Weighted clusters for the transverse-field Ising ferromagnet on the three-dimensional Lieb lattice, h = 2

Spins 1/2 with Pauli matrices X, Y, Z sit on the infinite three-dimensional Lieb lattice (a simple cubic lattice with an extra site on every bond). Its 3D cell has four sites (A, B1 to B3), and B1(0,1,0) is B1 shifted by (0,1,0) cells. Each cell's six bonds are equivalent, with J = −1: A–B1, A–B1(0,1,0), A–B2, A–B2(0,0,1), A–B3, A–B3(−1,0,0).
H = Σ J ZᵢZⱼ − h Σ Xᵢ counts each bond once, with h = 2. Bound the ground-state energy per site, e.

Bounds are rounded outwards (lower ones down, upper ones up). Unless stated otherwise, gaps and percentages come from the printed numbers.

Let z be the mean of ⟨ZZ⟩ over the bonds and x(A), x(B) those of ⟨X⟩ over each letter's sites. Then e = −1.5 z − 0.5 x(A) − 1.5 x(B). A site's X term anticommutes with its half of its bonds, of norm 3 at an A site and 1 at a B site. Their squares add, so e ≥ −(1/4)√(2² + 3²) − (3/4)√(2² + 1²) ≥ −2.5785.

Any state bounds e from above. These repeat a unit along the given cell vectors, perhaps with commuting or disjoint gates on top, so that interval arithmetic can evaluate them on the infinite lattice.
optimized unit | repeated by | e ≤
four unentangled spins | (1,0,0) (0,1,0) (0,0,1) | −2.2360
four spins with 6 commuting gates exp(−iθSᶻSᶻ), one a bond, in local axes | (1,0,0) (0,1,0) (0,0,1) | −2.2530
one 16-site cluster | (1,1,−1) (1,0,1) (1,−1,−1) | −2.2477
one 16-site cluster joined by four 4-site gates | (1,0,1) (1,0,−1) (0,2,0) | −2.2561

For Anderson's cluster bound, spread one cell's total couplings, −6 for z, −2 for x(A) and −6 for x(B), over the matching terms in a cluster, to make an operator W. Averaged over its symmetry copies, ⟨W⟩ = 4e in the ground state, so e ≥ λ/4 for its lowest eigenvalue λ. The weights can be tuned, and other terms added with weights that cancel over equivalent places, since neither changes that average. These are six of 35 clusters tried with tuned weights, each the best trade-off of bound and simplicity in its size range, except V, picked as a weaker contrast:
I, A with two of its six neighbours and two further sites: A, B1, B1(0,1,0), A(0,−1,0), A(0,1,0)
II, A with five of its six neighbours and one further site: A, B1, A(0,−1,0), B2, B3, B2(0,0,1), B3(−1,0,0)
III, A with its six neighbours and two further sites: A, B1, B1(0,1,0), A(0,−1,0), A(0,1,0), B2, B3, B2(0,0,1), B3(−1,0,0)
IV, A with its six neighbours and four further sites: A, B1, B1(0,1,0), B2, B3, B2(0,0,1), B3(−1,0,0), A(1,0,0), A(−1,0,0), A(0,0,1), A(0,0,−1)
V, B1 with its two neighbours and eight further sites: B1, A, A(0,−1,0), B2, B3, B2(0,−1,0), B2(0,0,1), B3(−1,0,0), B3(0,−1,0), B2(0,−1,1), B3(−1,−1,0)
VI, A with its six neighbours and six further sites: A, B1, B2, B3, B1(0,1,0), B2(0,0,1), B3(−1,0,0), A(1,0,0), A(−1,0,0), A(0,1,0), A(0,−1,0), A(0,0,1), A(0,0,−1)

The table has certified lower bounds on e, with the number of free weights in brackets. The gap is from a row's best bound to the best trial state's energy, relative to that energy's magnitude, 2.2561.
cluster | sites | bonds | equal weights | tuned weights | added pair terms | added three-site terms | gap | seconds
I | 5 | 4 | −2.3450 | −2.3256 (2) | −2.3256 (4) | −2.3256 (6) | 3.1% | <0.1
II | 7 | 6 | −2.3724 | −2.2997 (4) | −2.2984 (11) | −2.2983 (27) | 1.9% | 0.5
III | 9 | 8 | −2.3731 | −2.2818 (4) | −2.2788 (14) | −2.2787 (40) | 1.0% | 2
IV | 11 | 10 | −2.3598 | −2.2724 (4) | −2.2699 (17) | −2.2685 (76) | 0.55% | 7
V | 11 | 10 | −2.3171 | −2.2882 (2) | −2.2814 (7) | −2.2814 (21) | 1.1% | 2
VI | 13 | 12 | −2.3374 | −2.2673 (2) | −2.2673 (4) | not run | 0.50% | 4
On VI, tuned weights close 86% of the gap from −2.3374 and added pair terms none.

Number the sites of IV from 1 to 11. Each row's terms share its weight evenly.
for | terms | equal weight | mean in a ground state of that W | tuned weight
z | 1–2, 1–3 | −1.2 | 0.470 | −1.1
z | 1–4, 1–5, 1–6, 1–7 | −2.4 | 0.570 | −3.5
z | 4–11, 5–8, 6–10, 7–9 | −2.4 | 0.512 | −1.4
x(A) | 1 | −0.4 | 0.394 | −1.7
x(A) | 8, 9, 10, 11 | −1.6 | 0.811 | −0.3
x(B) | 2, 3 | −2 | 0.880 | −1
x(B) | 4, 5, 6, 7 | −4 | 0.766 | −5
Equal weights let x(A) be 0.394 on site 1 but 0.811 on the equivalent site 8. Tuning gives these two terms the weights −1.7 and −0.075, and both means become 0.601 in a mixture of the tuned W's lowest states. With these rounded weights, interval Cholesky factorization proves W ≥ −9.0897, so e ≥ −2.2725. The table's −2.2724 comes from a separate certificate, with the weights tuned to seven decimals.

That optimum still tells apart operators that the lattice makes equivalent. Added terms equalize the sets (a) and (b) in turn, each the best of up to four tried, using three of the 13 further free weights.
set | added terms | mean just before its turn | weight
(a) | Y₁Y₂, Y₁Y₃ | −0.113 | 0.351
(a) | Y₁Y₄, Y₁Y₅, Y₁Y₆, Y₁Y₇ | −0.131 | −0.333
(a) | Y₅Y₈, Y₇Y₉, Y₆Y₁₀, Y₄Y₁₁ | −0.136 | −0.018
(b) | Z₂Z₈, Z₃Z₈, Z₂Z₉, Z₃Z₉, Z₂Z₁₀, Z₃Z₁₀, Z₂Z₁₁, Z₃Z₁₁ | 0.477 | 0.262
(b) | Z₄Z₈, Z₆Z₈, Z₄Z₉, Z₆Z₉, Z₅Z₁₀, Z₇Z₁₀, Z₅Z₁₁, Z₇Z₁₁ | 0.456 | −0.262
The seven earlier weights are now −0.363, −4.079, −1.558, −1.613, −0.387, −0.004, −5.996. With this rounding, W ≥ −9.0812, so e ≥ −2.2703, a gain of 0.0022. With unrounded weights, the two steps bring 49% and 51% of the gain. The table's −2.2699 comes from a separate certificate, with all 17 free weights tuned to seven decimals.

The best lower bound is the table's entry for VI with tuned weights, whose certificate isn't printed. So −2.2673 ≤ e ≤ −2.2561, which is 0.0201 to 0.0313 below the unentangled state's −2.2360. Quantum Monte Carlo on 864 sites at temperature 1/10 gives an uncertified −2.2563 ± 0.0005.
uncertified mean | optimum of cluster VI | best trial state | difference × coefficient in e
z | 0.5149 | 0.5501 | −0.0528
x(A) | 0.5855 | 0.5275 | 0.0290
x(B) | 0.8014 | 0.7782 | 0.0348
The last column adds up to 0.0110, which differs from cluster VI's gap of 0.0112 owing to rounding.

Retuning cluster IV, without added terms, at other values of h gives these bounds, beside its uncertified means:
h | e ≥ | z | x(A) | x(B)
0.5 | −1.5516 | 0.97 | 0.09 | 0.24
1 | −1.7015 | 0.87 | 0.19 | 0.46
1.5 | −1.9412 | 0.73 | 0.35 | 0.64
2.5 | −2.6868 | 0.32 | 0.80 | 0.91
3 | −3.1438 | 0.22 | 0.88 | 0.95
4 | −4.1009 | 0.14 | 0.95 | 0.98
Used as a trial state at another h, the original ground state has energy e + (−0.25 x(A) − 0.75 x(B))(h − 2), which can't be below that row's bound. Since e ≤ −2.2561, h = 2.5 gives 0.25 x(A) + 0.75 x(B) ≤ (−2.6868 + 2.2561)/(−0.5) ≤ 0.862 and h = 1.5 gives 0.25 x(A) + 0.75 x(B) ≥ (−1.9412 + 2.2561)/0.5 ≥ 0.629.